Weighted cluster bounds for the Kondo–Heisenberg model on the honeycomb lattice at n = 1

Spin-½ electrons move on an infinite two-dimensional lattice with sites A and B in each cell. Each site i also has a localized spin ½, labelled i′. Each cell's bonds, with the far end's cell offset in brackets, are A–B, B–A(1,0), B–A(0,1). Each site has three bonds.

  H = Σ_bonds [−t T_ij + J′ S_i′·S_j′] + Σ_sites J_K S_i·S_i′,

with T_ij = Σ_σ (c†_iσ c_jσ + h.c.) and S_i the spin at i. Here t = 1, J′ = 1 and J_K = −8. There is n = 1 electron per site, and e is the ground-state energy per site. How well do clusters of 2 to 6 sites bound e from below?

Bounds are rounded outwards (lower ones down, upper ones up), and levels are rounded down unless marked “about”. Unless stated otherwise, gaps and percentages come from the printed numbers.

Single bonds. Sharing each site's terms equally among its bonds writes H as a sum of two-site operators h.
  3 per cell: h = −T_12 + S_1′·S_2′ − (8/3)(S_1·S_1′ + S_2·S_2′). With N = 0 to 4 electrons the lowest levels are −0.75, 5/12 − (1/6)√217 ≥ −2.0385, −3.2304, 5/12 − (1/6)√217 ≥ −2.0385 and −0.75.
The minima add, so e ≥ 3 × (−3.2304)/2 = −4.8456.

Upper bounds come from trial states. Uncorrelated sites, filled at random so as to minimize just the on-site terms, have energy −2. A Fermi sea among frozen local spins (hardly any net spin) gives e ≤ −2.9830. Separate strips holding 13/15 of the bonds, in matrix-product states of bond dimension 120, give e ≤ −3.0066. A gap is the distance from a lower bound to −3.0066, relative to the energy −2 + 3.0066 = 1.0066 gained over the uncorrelated sites.

Anderson's clusters. Averaging a ground state over the lattice's symmetries keeps its energy and gives equivalent terms equal means. All sites are equivalent. So if a cluster operator h has the same total coefficient, for each type of term, as one cell of H, then 2e = ⟨h⟩, which is at least the lowest level λ of h over all sectors of particle number and Sᶻ. Particle–hole symmetry makes a chemical potential unnecessary. A cluster's means refer to the lowest state of h, or to a mixture if there are several. The table gives the lower bound on e when each total is shared equally, and when the shares are optimized. Sites are named by position, so B10 is site B of cell (1,0).
row | sites | shape | bonds | largest sector | equal weights | optimized | gap | seconds
(a) | A00 B00 A01 | path | 2 | 56 | −3.9103 | −3.7600 | 75% | <0.1
(b) | A00 B00 A01 A10 | star | 3 | 346 | −3.6046 | −3.3482 | 34% | 0.1
(c) | A01 B01 A10 B10 A11 | path | 4 | 2252 | −3.7390 | −3.5895 | 58% | 1
(d) | A00 B00 A01 B01 A10 | tree | 4 | 2252 | −3.6725 | −3.3454 | 34% | 2
(e) | B00 A01 B01 A10 B10 A11 | 6-ring | 6 | 15184 | −3.5789 | −3.5789 | 57% | 21
(f) | A01 B01 A02 B10 A11 B11 | tree | 5 | 15184 | −3.5728 | −3.3079 | 30% | 43
With equal weights (c) and (d) each lose to some smaller cluster. Optimized, (b) with 4 sites beats every equal-weight row. At equal size, optimized (f) beats (e) despite having fewer bonds.

Number the sites as listed, from 1. Row (a) has bonds 12 23. Its optimized weights round to
  h = −3(T_12 + T_23)/2 − 0.77(S_1·S_1′ + S_3·S_3′)/2 − 15.23 S_2·S_2′ + 3(S_1′·S_2′ + S_2′·S_3′)/2.
With 0, 1, 2, … electrons the lowest levels are about −1.50, −6.22, −7.45, −7.520, −7.45, −6.22, −1.50. The proved minimum gives e ≥ −7.5200/2 = −3.7600.

Row (b) has bonds 12 23 24. Its optimized weights round to
  h = −3(T_12 + T_23 + T_24)/3 − 16 S_2·S_2′ + 3(S_1′·S_2′ + S_2′·S_3′ + S_2′·S_4′)/3.
The levels are about −1.25, −5.90, −6.696, −6.696, −6.696, −6.696, −6.696, −5.90, −1.25. The proved minimum gives e ≥ −6.6964/2 = −3.3482.

Row (d) has bonds 12 23 25 34. In its certificate, h is the sum over rows of the coefficient times the average of the operators.
operators | equal share | mean at equal shares (uncertified) | optimized coefficient, rounded
T_ij, total −3:
  T_12, T_25 | 1/2 | 1.10 | −1.95
  T_23 | 1/4 | 0.72 | −1.01
  T_34 | 1/4 | 1.47 | −0.04
S_i·S_i′, total −16:
  S_1·S_1′, S_5·S_5′ | 2/5 | 0.20 | −0.11
  S_2·S_2′ | 1/5 | 0.14 | −15.1
  S_3·S_3′ | 1/5 | 0.16 | −0.82
  S_4·S_4′ | 1/5 | 0.18 | 0.03
S_i′·S_j′, total 3:
  S_1′·S_2′, S_2′·S_5′ | 1/2 | −0.41 | 1.9
  S_2′·S_3′ | 1/4 | −0.24 | 1.04
  S_3′·S_4′ | 1/4 | −0.56 | 0.06
The levels are about −1.25, −5.67, −6.56, −6.675, −6.686, −6.691, −6.686, −6.675, −6.56, −5.67, −1.25. The proved minimum gives e ≥ −6.6911/2 ≥ −3.3456. A separate certificate, not shown, has less rounded coefficients, and its own minimum over all particle numbers gives −3.3454. Equal weights let ⟨T_34⟩ exceed ⟨T_23⟩ by 0.75, and the optimum brings both to about 0.89.

Reweighting (d) gains 0.3271, or 49% of its gap at equal weights. By the unrounded bounds of separate runs, reweighting only S_i·S_i′ with S_i′·S_j′ gives 55% of that gain and only T_ij gives 16%.

The gap 0.3388 of (d) splits among the terms of H by the difference of their uncertified means:
term | coefficient per site | mean in the bound | in the best trial state | part of the gap
T_ij | −1.5 | 0.8887 | 0.6503 | 0.3576
S_i·S_i′ | −8 | 0.1822 | 0.1995 | −0.1384
S_i′·S_j′ | 1.5 | −0.3697 | −0.2900 | 0.1196

Result: −3.3079 ≤ e ≤ −3.0066, a gap of 30%. The lower bound comes from row (f), by a separate certificate that is not shown. The best mean-field energy found, −2.9830, is too high by 0.0236 to 0.3249.